Quantum Max Cut on a gyroelongated hexagonal bipyramid, with weights

On 14 qubits, hᵢⱼ = (1 − SWAPᵢⱼ)/2 projects on a singlet. Bound the top eigenvalue λ of Σ w hᵢⱼ over the 36 edges:
w = 3 on 1–2, 1–7, 2–3, 2–8, 2–9, 3–10, 4–5, 4–10, 5–6, 5–11, 5–12, 6–7, 7–8, 7–12, 9–10, 10–11
w = 2 on 1–6, 1–8, 2–13, 3–4, 3–9, 4–11, 5–13, 6–12, 7–14, 8–9, 10–14, 11–12
w = 1 on 1–13, 3–13, 4–13, 6–13, 8–14, 9–14, 11–14, 12–14

Bounds are rounded outwards (lower ones down, upper ones up). Percentages come from the printed bounds, and the share of λ that the matching achieves is rounded down.

Any state's score bounds λ from below. A maximum cut, {1,3,4,6,8,9,11,12,13,14} | {2,5,7,10}, misses 1–6, 1–8, 1–13, 3–4, 3–9, 3–13, 4–11, 4–13, 6–12, 6–13, 8–9, 8–14, 9–14, 11–12, 11–14, 12–14, and scores 56/2 as a product state. Singlets on the matching 1–6, 2–9, 3–10, 4–5, 7–8, 11–12 leave 1/4 on the other edges, and score 16 + 64/4 = 32.

From above, a star of d edges has Σh ≤ (d+1)/2, so the positive parts of 2⟨h⟩ − 1 form a fractional matching. Its dual, yᵢ + yⱼ ≥ w with y = 2 on {2,5,7,10} and 1 on {1,3,4,6,8,9,11,12} (0 elsewhere), gives λ ≤ (80 + 16)/2 = 48.

Squares of Hermitian operators are nonnegative, and expand by h² = h and {hᵢⱼ, hᵢₖ} = (hᵢⱼ + hᵢₖ − hⱼₖ)/2. Images are under the 8 symmetries generated by (1 3)(4 6)(7 10)(8 9)(11 12), (1 4)(2 5)(3 6)(7 10)(8 11)(9 12) and (1 8)(2 7)(3 12)(4 11)(5 10)(6 9)(13 14).
  (10 − 4h₁,₂ − 5h₁,₆ − 3(h₁,₇ + h₁,₈ + h₁,₁₃))² = 100 − 36h₁,₂ − 42.5h₁,₆ − 28.5(h₁,₇ + h₁,₈ + h₁,₁₃) − 10h₂,₆ − 6(h₂,₇ + h₂,₈ + h₂,₁₃) − 7.5(h₆,₇ + h₆,₈ + h₆,₁₃) − 4.5(h₇,₈ + h₇,₁₃ + h₈,₁₃), weight 1, 8 images
  (7 − 3(h₁,₂ + h₂,₃ + h₂,₈ + h₂,₉) − 2h₂,₁₃)² = 49 − 16.5(h₁,₂ + h₂,₃ + h₂,₈ + h₂,₉) − 12h₂,₁₃ − 4.5(h₁,₃ + h₁,₈ + h₁,₉ + h₃,₈ + h₃,₉ + h₈,₉) − 3(h₁,₁₃ + h₃,₁₃ + h₈,₁₃ + h₉,₁₃), weight 6, 4 images
  (9 − 4(h₁,₂ + h₂,₃) − 3(h₂,₈ + h₂,₉ + h₂,₁₃))² = 81 − 30(h₁,₂ + h₂,₃) − 24(h₂,₈ + h₂,₉ + h₂,₁₃) − 8h₁,₃ − 6(h₁,₈ + h₁,₉ + h₁,₁₃ + h₃,₈ + h₃,₉ + h₃,₁₃) − 4.5(h₈,₉ + h₈,₁₃ + h₉,₁₃), weight 2, 4 images
  (3 − 2(h₁,₆ + h₁,₇ + h₆,₇))² = 9 − 6(h₁,₆ + h₁,₇ + h₆,₇), weight 2, 4 images
The weighted sum is ≥ 0, with constant 8×100 + 4×6×49 + 4×2×81 + 4×2×9 = 2696. Dropping non-edges, each coefficient of −h should reach 67w:
  8 edges like 1–2: 36 + 4.5 + 6×16.5 + 2×30 = 199.5, short by 1.5 each
  1–6, 3–4, 8–9, 11–12: 2×42.5 + 6×4.5 + 2×4.5 + 2×6 = 133, short by 1 each
  8 edges like 1–7: 28.5 + 7.5 + 6 + 6×16.5 + 2×24 + 2×6 = 201
  1–8, 3–9, 4–11, 6–12: 2×28.5 + 2×6×4.5 + 2×2×6 = 135
  8 edges like 1–13: 28.5 + 7.5 + 6×3 + 2×6 = 66, short by 1 each
  2–13, 5–13, 7–14, 10–14: 2×6 + 6×12 + 2×24 = 132, short by 2 each
Since h ≤ 1, λ ≤ (2696 + 32)/67 < 40.7165.

Diagonalization certifies 36.5801 ≤ λ ≤ 36.5802. Measured from the lower end, the stars are 31% off and these squares 11%. At level k of a hierarchy, a semidefinite program finds the best sum of squares of degree-k polynomials in Paulis or swaps:
  Pauli level 1 (17 moments): λ ≤ 47.4444, 30% off
  swap level 1 (431 moments, 0.2 s): λ ≤ 37.8207, 3.4% off
  Pauli level 2 (431 moments, 0.5 s): λ ≤ 37.6061, 2.8% off

Uncertified ⟨h⟩ at swap level 1 (in brackets, the top eigenstate), for one edge of each symmetry class: 0.59 (0.56) on 1–2, 0.64 (0.53) on 1–6, 0.41 (0.40) on 1–7, 0.32 (0.38) on 1–8, 0.36 (0.39) on 1–13, 0.40 (0.37) on 2–13. The relaxation puts 7.532 on the 21 pairs within {1…6,13}, where a total spin ≥ 1/2 allows (7 − 1)(7 + 3)/8 = 7.5. That constraint with its symmetry images gains almost nothing.

Total spin 7 scores 0. For each lower total spin S, the top eigenvalue, and its bound from swap level 1 with ⟨hS²⟩ = S(S+1)⟨h⟩ imposed:
  S = 6, irrep [13,1], dimension 14 − 1 = 13: x/2 ≈ 9.908, where x² − 29x + 182 = 0; bound 10.174
  S = 5, irrep [12,2], dimension 91 − 14 = 77: 19.229; bound 19.926
  S = 4, irrep [11,3], dimension 364 − 91 = 273: 27.230; bound 28.064
  S = 3, irrep [10,4], dimension 1001 − 364 = 637: 33.721; bound 34.059
  S = 2, irrep [9,5], dimension 2002 − 1001 = 1001: 35.018; bound 36.342
  S = 1, irrep [8,6], dimension 3003 − 2002 = 1001: 36.262; bound 37.517
  S = 0, irrep [7,7], dimension 3432 − 3003 = 429: 36.580; bound 37.821
Only S = 0 and 1 have bounds reaching λ.

By the printed squares alone, the matching achieves 32/40.7165 ≥ 78.5% of λ.